The ground-state spin of Cr₉ as a polyhedron of 10 triangles and 2 quadrilaterals

All 9 sites are Cr³⁺ (s = 3/2). H = Σ J Sᵢ·Sⱼ over 19 bonds (model values, cm⁻¹):
J = 20 on 1–2, 1–3, 2–3, 3–4, 3–5, 3–9, 4–7, 5–7, 6–7, 6–8, 7–8, 7–9
J = 6 on 1–5, 2–9, 4–5, 4–9, 5–6, 5–9, 8–9
Without diagonalizing, which total spin from 1/2 to 27/2 has the least energy E(S)? M is the total Sᶻ.

Bounds are rounded outwards (lower ones down, upper ones up) unless marked “about”. Differences and the percentage come from the printed bounds.

Lieb–Mattis fails on the loop 1–2–3–1, with its 3 antiferromagnetic bonds. A best collinear state turns 2, 3, 6, 7 down and frustrates 1–5, 2–3, 4–5, 4–9, 5–9, 6–7, 8–9, for an energy −634.5 + 2×157.5 = −319.5 and |M| = 3/2.

S(A) sums the spins on the sites A, and a ⊗ b → c gives the sizes of two spins and of their sum. In a coupled state Sᵢ acts as gᵢS(A) (projection theorem), with g = 1 at first. Joining A to B adds the energy K times the product S(A)·S(B), where K = Σ J gᵢgⱼ over the bonds between them:
  Align S(3,7) to 3: g = 1/2.
  Align S(4,5,9) to 9/2: g = 1/3, inner bonds 3×6×2.25 = 40.5.
  S₁ with S₂, 3/2 ⊗ 3/2 → 0: product (0 − 3.75 − 3.75)/2 = −3.75, K = 20, energy −75.
  S₆ with S₈, 3/2 ⊗ 3/2 → 0: product (0 − 3.75 − 3.75)/2 = −3.75, K = 20, energy −75.
  S(3,7) with S(4,5,9), 3 ⊗ 9/2 → 3/2: product (3.75 − 12 − 24.75)/2 = −16.5, K = 6×20×(1/3)×(1/2) = 20, energy −330.
So min E ≤ 40.5 − 2×75 − 330 = −439.5, with S = 3/2 carried by S(3,4,5,7,9). A matrix-product state certifies E(5/2) ≤ −450.7. Any sector with a lower bound above that is out.

Split H − 55.5M into solvable pieces, whose minima add up to a lower bound. M′ is a piece's own M:
  10 S₁·S₂ − 30M′ is least at 3/2 ⊗ 3/2 → 2: 10×(−0.75) − 30×2 = −67.5; likewise S₆·S₈
  S₁·S₅ − 3M′ is least at 3/2 ⊗ 3/2 → 2: −0.75 − 3×2 = −6.75; likewise S₂·S₉, S₅·S₆ and S₈·S₉
  5 S₃·S(1,2,4,5,9) is least at 3/2 ⊗ 15/2 → 6: 5×(−12.75) = −63.75; likewise S₇·S(4,5,6,8,9)
  5 S₄·S(3,7) is least at 3/2 ⊗ 3 → 3/2: 5×(−6) = −30
  5 S(1,2,3)² − 15M′ is least at spin 1/2: 5×0.75 − 15×(1/2) = −3.75; likewise S(6,7,8)²
  2.5 S(1,3,5)² − 7.5M′ is least at spin 1/2: 2.5×0.75 − 7.5×(1/2) = −1.875; likewise S(2,3,9)², S(5,6,7)² and S(7,8,9)²
  1.5 S(3,4,5,9)² − 9M′ is least at spin 2: 1.5×6 − 9×2 = −9; likewise S(4,5,7,9)²
  7 S(3,7)·S(4,5,9) − 16.5M′ is least at 3 ⊗ 9/2 → 3/2: 7×(−16.5) − 16.5×(3/2) = −140.25
Bonds in several pieces get their full J: 2×10 = 20 on 1–2; 10 + 2×5 = 20 on 1–3; 5 + 1 = 6 on 1–5; 7 + 2×5 + 3 = 20 on 3–4, 3–5; 2×3 = 6 on 4–5, 5–9 (and bonds equivalent by symmetry). The pieces' fields total 30 + 15 + 7.5 + 3 = 55.5 on 1, 2, 6, 8; 16.5 + 15 + 9 + 2×7.5 = 55.5 on 3, 7; 16.5 + 2×9 = 34.5 on 4; 16.5 + 2×9 + 2×7.5 + 2×3 = 55.5 on 5, 9. The field missing on single spins costs at most 21×(3/2) = 31.5. Subtract the squares' s(s+1) terms, 270. The sum is −2×67.5 − 4×6.75 − 2×63.75 − 30 − 2×3.75 − 4×1.875 − 2×9 − 140.25 − 31.5 − 270 = −794.25, so at M = S, E(S) ≥ −794.25 + 55.5S. That reaches −450.7 at S ≈ 6.19, and excludes S ≥ 13/2.

A moment bound minimizes ⟨H⟩ requiring only ⟨O†O⟩ ≥ 0 for spin polynomials O of a given degree (at degree 3, scalars and vectors on connected sites), and that S² acts as S(S+1) in the moments used. Optimality adds two facts about a sector's lowest state: ⟨[H, Sᵢ·Sⱼ×Sₖ]⟩ = 0, and ⟨[O, [H, O]]⟩ ≥ 0 for O = Σ c Sᵢ·Sⱼ. Certified bounds on E(S) (costs are for S = 5/2), with a dash where one wasn't run:
S | multiplets | degree 1 (13 moments, <0.1 s) ≥ | degree 2 (204, 0.1 s) ≥ | + optimality (204, 0.2 s) ≥ | + degree 3 (1523, 3 s) ≥ | trial ≤
1/2 | 2400 | −546.15 | −434.45 | – | – | –
3/2 | 4269 | −571.88 | −452.24 | −451.72 | −449.50 | −449.20
5/2 | 5256 | −587.02 | −456.63 | −455.98 | −453.30 | −450.70
7/2 | 5300 | −592.68 | −450.14 | −449.63 | −446.98 | −446.41
9/2 | 4600 | −588.92 | −433.67 | – | – | –
11/2 | 3501 | −575.63 | −407.28 | – | – | –
The spins not listed are already excluded.

Degree 1 removes none; degree 2 removes S = 1/2, 7/2, 9/2 and 11/2; optimality removes none; degree 3 removes S = 3/2. E(5/2) is enclosed to 2.6 cm⁻¹ (0.58% of 450.7). So the ground state has S = 5/2, and not the collinear 3/2. The lowest level of another spin lies between −449.5 + 450.7 = 1.2 and −449.2 + 453.3 = 4.1 cm⁻¹ higher. In H − hM, no higher spin crosses before h = −446.98 + 450.7 = 3.72 cm⁻¹, about 4.0 T at g = 2 (0.9337 cm⁻¹ per tesla).

Uncertified mean ⟨Sᶻᵢ⟩ at M = S = 5/2 in the last relaxation (trial state in brackets): 0.28 (0.29) on {1,2,6,8}, −1.05 (−1.04) on {3,7}, 1.22 (1.22) on {4}, 1.12 (1.09) on {5,9}. Over all sites they add up to M, apart from rounding.